An exciton moving across a magnetic field

An electron and a hole with mass ratio m_h/m_e = 1 have pseudomomentum K = 0.4 across a field B = 0.2, which puts their guiding centres K/B = 2 apart. In units with reduced mass and Coulomb coupling 1, their relative motion has H = ½p² + 0.005(x − 2)² + 0.005y² − 1/r. Enclose E, the lowest level with even parity under y → −y and odd parity under z → −z, in the 3D continuum.

Bounds, including intermediate ones, are rounded outwards (lower ones down, upper ones up). Gaps and percentages come from the printed numbers.

Expanded, H = H₀ − 1/r with H₀ = ½p² + 0.005ρ² − 0.02x + 0.02, where ρ² = x² + y². Its normal modes have Ω = 0.1 along x; Ω = 0.1 along y, and motion along z is free. So its spectrum in the sector starts at E₀ = 0.1.

Dropping the harmonic terms leaves the Coulomb level n = 2, so E ≥ −1/8. Giving 0.445p² to the attraction puts its level n = 2 at −0.125/0.89. Then H₀ − 0.445p² starts at 0.1·√0.11 ≥ 0.0331. Together, E ≥ −0.1074. From above, the trial function r e^(−λr) with nℓ, abs(m) = 2p, 0 has ⟨H⟩ = 0.5λ² − 0.5λ + 0.02 + 0.015/λ², and λ = 0.62 gives E ≤ −0.0587.

To prove E ≥ ε, show that H − ε has no negative eigenvalue. For a share t of the kinetic energy, write H − ε = [t(p² + λ²)/2 − 1/r] + W. The bracket is diagonal in the Sturmians, which are Coulomb functions with the common exponent λ and ⟨1/r⟩ = 1. Its entries are tλn − 1, with n = radial nodes + ℓ + 1, so only the first few are negative. If W ≥ 0, then W ≥ WP(PWP)⁻¹PW for any projector P (Aronszajn), and with P on a few Sturmians that leaves a finite matrix. For one function φ, with w = ⟨s, Wφ⟩ on each Sturmian s, the determinant changes sign, so that one negative eigenvalue is lifted, if ⟨φ, Wφ⟩ + Σw²/(tλn − 1) < 0. Sturmians left out of a table have w = 0.

Take t = 0.59, λ = 0.7 and ε = −0.083. Then H₀ − 0.295p² starts at 0.1·√0.41 ≥ 0.064031. That is at least ε + tλ²/2 = 0.06155, so W ≥ 0. For the single Sturmian φ with nℓ, abs(m) = 2p, 0,
  Wφ = [0.574/r − 0.142 + 0.005ρ² − 0.02x]φ.
The table has each operator's element between s and φ at λ = 1. By scaling, w is their sum with the weights −0.142/0.7 ≈ −0.20286, 0.005/0.7³ ≈ 0.014577 and −0.02/0.7² ≈ −0.040816, plus 0.574 for s = φ.
s (nℓ, abs(m)) | overlap | ρ² | x | w | tλn − 1 | w²/(tλn − 1)
2p, 0 | 2 | 6 | 0 | 0.2557 | −0.174 | −0.3758
3p, 0 | −1 | −9 | 0 | 0.07167 | 0.239 | 0.02149
3d, 1 | 0 | 0 | −3 | 0.1224 | 0.239 | 0.06269
4p, 0 | 0 | 9√10/5 | 0 | 0.08297 | 0.652 | 0.01056
4d, 1 | 0 | 0 | √6/2 | −0.04999 | 0.652 | 0.003833
4f, 0 | 0 | −12√10/5 | 0 | −0.1106 | 0.652 | 0.01876
5p, 0 | 0 | −3√5/5 | 0 | −0.01956 | 1.065 | 3.6e-4
5f, 0 | 0 | 6√5/5 | 0 | 0.03911 | 1.065 | 0.0014
The last column and ⟨φ, Wφ⟩ = 0.2557 add up to −0.0010 < 0. That lifts the bracket's only negative entry, so E ≥ −0.083.

A mixture φ = Σ c·s does better, at t = 0.57, λ = 0.7 and ε = −0.075. Then H₀ − 0.285p² starts at 0.1·√0.43 ≥ 0.065574. That covers ε + tλ²/2 = 0.06465. With ⟨X⟩ for ⟨s, Xφ⟩ at λ = 0.7,
  w = ⟨s, Wφ⟩ = 0.301·n·c − 0.15⟨1⟩ + 0.005⟨ρ²⟩ − 0.02⟨x⟩.
s (nℓ, abs(m)) | c | ⟨1⟩ | ⟨ρ²⟩ | ⟨x⟩ | w | tλn − 1 | w²/(tλn − 1)
2p, 0 | 20 | 61.43 | 389.8 | 18.37 | 4.407 | −0.202 | −96.15
3p, 0 | −3 | −39.17 | −596.4 | −27.55 | 0.7355 | 0.197 | 2.746
3d, 1 | −3 | −12.857 | −209.91 | −136.45 | 0.8990 | 0.197 | 4.103
4p, 0 | −1 | 1.0620 | 335.93 | 17.425 | −0.03215 | 0.596 | 0.0017
4d, 1 | 0 | 5.249 | 257.1 | 59.03 | −0.6825 | 0.596 | 0.78
4f, 2 | 0 | 0 | 0 | 29.99 | −0.5998 | 0.596 | 0.60
4f, 0 | 1 | 5.714 | −410.2 | −23.23 | −1.240 | 0.596 | 2.580
5p, 0 | 0 | 3.030 | 15.97 | −4.107 | −0.2925 | 0.995 | 0.086
5d, 1 | 0 | 0 | −137.42 | 11.744 | −0.9220 | 0.995 | 0.8544
5f, 2 | 0 | 0 | 0 | −10.60 | 0.2120 | 0.995 | 0.045
5f, 0 | 0 | −2.020 | 48.62 | 8.214 | 0.3818 | 0.995 | 0.15
5g, 1 | 0 | 0 | 140.3 | −17.25 | 1.047 | 0.995 | 1.102
6p, 0 | 0 | 0 | −85.83 | 0 | −0.4292 | 1.394 | 0.13
6d, 1 | 0 | 0 | 28.05 | −8.279 | 0.3058 | 1.394 | 0.067
6f, 0 | 0 | 0 | 119.3 | 0 | 0.5965 | 1.394 | 0.26
6g, 1 | 0 | 0 | −44.35 | 5.454 | −0.3308 | 1.394 | 0.078
6h, 0 | 0 | 0 | −98.56 | 0 | −0.4928 | 1.394 | 0.17
7p, 0 | 0 | 0 | 23.65 | 0 | 0.1183 | 1.793 | 0.0078
7f, 0 | 0 | 0 | −40.45 | 0 | −0.2023 | 1.793 | 0.023
7h, 0 | 0 | 0 | 28.45 | 0 | 0.1423 | 1.793 | 0.011
Here Σ cw = 82.03 and the last column sums to −82.36. Their total is negative, so E ≥ −0.075.

Now P takes all Sturmians with n ≤ N. The upper bound is Rayleigh–Ritz's in the same shells, with its own λ, and both are checked in interval arithmetic.
N | functions | λ | t | lower | upper | gap/binding | seconds, given λ
2 | 1 | 0.7 | 0.59 | −0.0829 | −0.058 | 0.14 | 0.01
3 | 3 | 0.55 | 0.8 | −0.0763 | −0.0681 | 0.047 | 0.01
4 | 7 | 0.55 | 0.79 | −0.0747 | −0.0717 | 0.017 | 0.01
6 | 22 | 0.8 | 0.459 | −0.07352 | −0.07327 | 0.0014 | 0.02
8 | 50 | 0.8 | 0.45 | −0.073405 | −0.0733798 | 1.5e-4 | 0.02
11 | 125 | 1 | 0.31 | −0.07339035 | −0.07338963 | 4.2e-6 | 0.05
15 | 308 | 1 | 0.31 | −0.0733898745 | −0.0733898663 | 4.7e-8 | 0.3
The binding energy obeys 0.1733898663 ≤ E₀ − E ≤ 0.1733898745, and relative gaps use its lower end. The earlier lower bounds fall short of the best upper one by 30% (free atom), 20% (shared kinetic energy), 5.5% (one-function projection) and 0.93% (mixture).

Perturbation theory from −1/8 adds 0.08 at first order, and −0.04224 (ℓ = 1), −0.0312 (ℓ = 2) and −0.02496 (ℓ = 3) at second order. Its total, −0.1434, is below the best lower bound by 40% of the binding energy.

Keeping only the lowest angular momenta, at N = 8 and the same λ, with t searched afresh:
max ℓ | its weight in ψ at N = 15 (uncertified) | lower | upper
1 | 0.9326 | −0.084 | −0.061
2 | 0.0495 | −0.0761 | −0.0698
3 | 0.0149 | −0.07394 | −0.07252
4 | 0.0023 | −0.07352 | −0.07318
5 | 4.7e-4 | −0.073437 | −0.073320

The best Ritz function's moments (uncertified), with the first trial's in brackets, are ⟨1/r⟩ ≈ 0.282 (0.310), ⟨x²⟩ ≈ 4.11 (3.90), ⟨y²⟩ ≈ 3.22 (3.90), ⟨z²⟩ ≈ 14.8 (11.7) and ⟨x⟩ ≈ 0.848 (0).

Varying K/B, which leaves E₀ the same:
K/B | binding at least | at most
0.2 | 0.18506 | 0.18507
1.2 | 0.18087 | 0.18089
2 | 0.17338 | 0.17339
2.6 | 0.16557 | 0.16558

The sector's lowest level of H + gx is concave in g, and its slope is the mean ⟨x⟩. So the chords between lower bounds at ±g and E ≤ −0.0733898663 enclose that mean.
g | lower at g | lower at −g | mean ≥ | ≤
0.006 | −0.0691388833 | −0.0793757781 | 0.70 | 1.00
0.0006 | −0.0728899411 | −0.0739070888 | 0.833 | 0.863
0.00006 | −0.0733391067 | −0.0734408150 | 0.8459 | 0.8492
The exciton's velocity is dE/dK = 0.05·(2 − ⟨x⟩), so 0.05754 ≤ dE/dK ≤ 0.05771, against 0.1 without the field.